An exciton in an anisotropic sheet

The reduced masses along x and y are 1 and 4/3. In effective atomic units H = ½p_x² + 0.375p_y² − 1/r. Enclose E, the lowest level with odd parity under x → −x and odd parity under y → −y, in the 2D continuum.

Bounds are rounded outwards (lower ones down, upper ones up), and each ε up to which W ≥ 0 is proved is rounded down. Gaps and percentages come from the printed numbers.

Lowering every inverse mass to 0.75 leaves a Coulomb level with n = 5/2, so E ≥ −1/(2·0.75·2.5²) ≥ −0.10667. The kinetic energy contains 0.375(p_x² + p_y²) and 0.125p_x². Each can take part of the charge, as a Coulomb problem in 2 and 1 dimensions with n ≥ 5/2 and 1. Shares in the ratio 4.6875 : 0.25 give E ≥ −1/9.875 ≥ −0.10127. From above, the trial function r² e^(−λr) with n, abs(m) = 5/2, 2 has ⟨H⟩ = 0.4375λ² − 0.4λ, and λ = 0.46 gives E ≤ −0.09142.

To prove E ≥ ε, show that H − ε has no negative eigenvalue. For a share t of the kinetic energy, write H − ε = [t(p² + λ²)/2 − 1/r] + W. The bracket is diagonal in the Sturmians, which are Coulomb functions with the common exponent λ and ⟨1/r⟩ = 1. Its entries are tλn − 1, with n = radial nodes + |m| + ½, so only the first few are negative. W is a sum of squares ‖Xψ‖². Projecting each Xψ on a few Sturmians can only lower it, and leaves a finite matrix (Bazley–Fox).

Take t = 0.75, λ = 0.5 and ε = −0.09376, so that W = 0.125p_x² + 0.00001. Drop the last term, which is positive. Let c₁ to c₉ be ψ's coefficients on (n, abs(m)) = (5/2, 2), (7/2, 2), (9/2, 2), (9/2, 4), (11/2, 2), (11/2, 4), (13/2, 2), (13/2, 4), (13/2, 6). The bracket is nonnegative on all others, and on these it gives
  −0.0625c₁² + 0.3125c₂² + 0.6875c₃² + 0.6875c₄² + 1.0625c₅² + 1.0625c₆² + 1.4375c₇² + 1.4375c₈² + 1.4375c₉².
Projected on n ≤ 11/2, the term in p_x² adds
  0.07766(c₁ + 0.4311c₂ − 0.04174c₃ − 0.6627c₄ − 0.07794c₅ − 0.2700c₆ − 0.04008c₇ − 0.1098c₈)²
  + 0.09038(c₂ + (20√3/69)c₃ + (5√21/483)c₄ − (11√7/161)c₅ − 0.6262c₆ − (4√14/161)c₇ − 0.2546c₈)²
  + 0.09511(c₃ + (√7/28)c₄ + (3√21/35)c₅ + (3√7/140)c₆ − (√42/35)c₇ − (3√35/35)c₈)²
  + 0.09908(c₄ + (11/93)c₆ − (4√5/93)c₈ − (4√330/93)c₉)²
  + 0.07500(c₅ + (√3/12)c₆ + (√2/2)c₇ + (√15/12)c₈)²
  + 0.04158(c₆ + (√5/5)c₈ + 0.2202c₉)²
  + 0.03125(c₇)²
  + 0.03125(c₈)²
  + 0.03125(c₉)².
The sum has the diagonal 0.0152, 0.417, 0.806, 0.822, 1.16, 1.15, 1.51, 1.52, 1.53. Eliminating c₉ down to c₁ gives the pivots 1.53, 1.52, 1.51, 1.15, 1.15, 0.817, 0.802, 0.410, 0.0091. With no negative pivots, E ≥ −0.09376.

Now every square is projected on n ≤ N + 1 and abs(m) ≤ max abs(m) + 1. The upper bound is Rayleigh–Ritz's on n ≤ N, with its own λ, and both are checked in interval arithmetic.
N | max abs(m) | functions | λ | t | lower | upper | gap/binding | seconds, given λ
5/2 | 2 | 1 | 0.5 | 0.74 | −0.09263 | −0.09140 | 0.013 | 0.03
7/2 | 3 | 2 | 0.5 | 0.73 | −0.09226 | −0.09142 | 0.0091 | 0.03
9/2 | 4 | 4 | 0.7 | 0.37 | −0.092064 | −0.091999 | 7.1e-4 | 0.05
13/2 | 6 | 9 | 0.8 | 0.28 | −0.0920222 | −0.09201389 | 9.0e-5 | 0.05
17/2 | 8 | 16 | 0.8 | 0.28 | −0.0920159 | −0.09201458 | 1.4e-5 | 0.06
23/2 | 11 | 30 | 1 | 0.18 | −0.09201504 | −0.092014773 | 2.9e-6 | 0.07
31/2 | 12 | 54 | 1 | 0.18 | −0.092014803 | −0.092014783 | 2.2e-7 | 0.04
The binding energy obeys 0.092014783 ≤ −E ≤ 0.092014803, and relative gaps use its lower end. The earlier lower bounds fall short of the best upper one by 16% (heaviest mass), 10% (split charge) and 1.9% (the worked projection).

At N = 17/2 and ε = −0.0920159, W = 0.36p_x² + 0.235p_y² + 0.0024159. Without the term in p_x², the bound is −0.167; without p_y², the bound is −0.141.

Keeping only the lowest angular momenta, at N = 17/2 and the same λ, with t searched afresh:
max abs(m) | its weight in ψ at N = 31/2 (uncertified) | lower | upper
2 | 0.99438 | −0.09249 | −0.09142
4 | 0.00559 | −0.0920183 | −0.0920106
6 | 2.3e-5 | −0.0920159 | −0.09201456

At N = 17/2 and λ = 0.8, a small t leaves more Sturmians with tλn < 1, and a large t makes W ≥ 0 fail sooner:
t | 1/(tλ) | W ≥ 0 is proved up to ε = | lower
0.03 | 41.7 | −0.00960 | none found
0.07 | 17.9 | −0.02240 | none found
0.2 | 6.25 | −0.06400 | −0.0920163
0.28 | 4.46 | −0.08960 | −0.0920159
0.51 | 2.45 | −0.16320 | −0.1633

The best Ritz function's moments (uncertified), with the first trial's in brackets, are ⟨1/r⟩ ≈ 0.184 (0.184), ⟨x²⟩ ≈ 27.2 (24.8), ⟨y²⟩ ≈ 22.5 (24.8), ⟨p_x²⟩ ≈ 0.0970 (0.106) and ⟨p_y²⟩ ≈ 0.116 (0.106).

Other levels, bounded the same way:
sector | level | lower | upper | level − E ≥ | ≤
even in x, even in y | 1 | −2.30499 | −2.30468 | −2.21298 | −2.21266
even in x, odd in y | 1 | −0.275029 | −0.275026 | −0.183015 | −0.183011
odd in x, even in y | 1 | −0.238216 | −0.238192 | −0.146202 | −0.146177

Varying the mass along y:
mass along y | binding at least | at most
0.4 | 0.048631 | 0.048637
14/15 | 0.077269 | 0.077272
4/3 | 0.092014 | 0.092015
28/15 | 0.107306 | 0.107310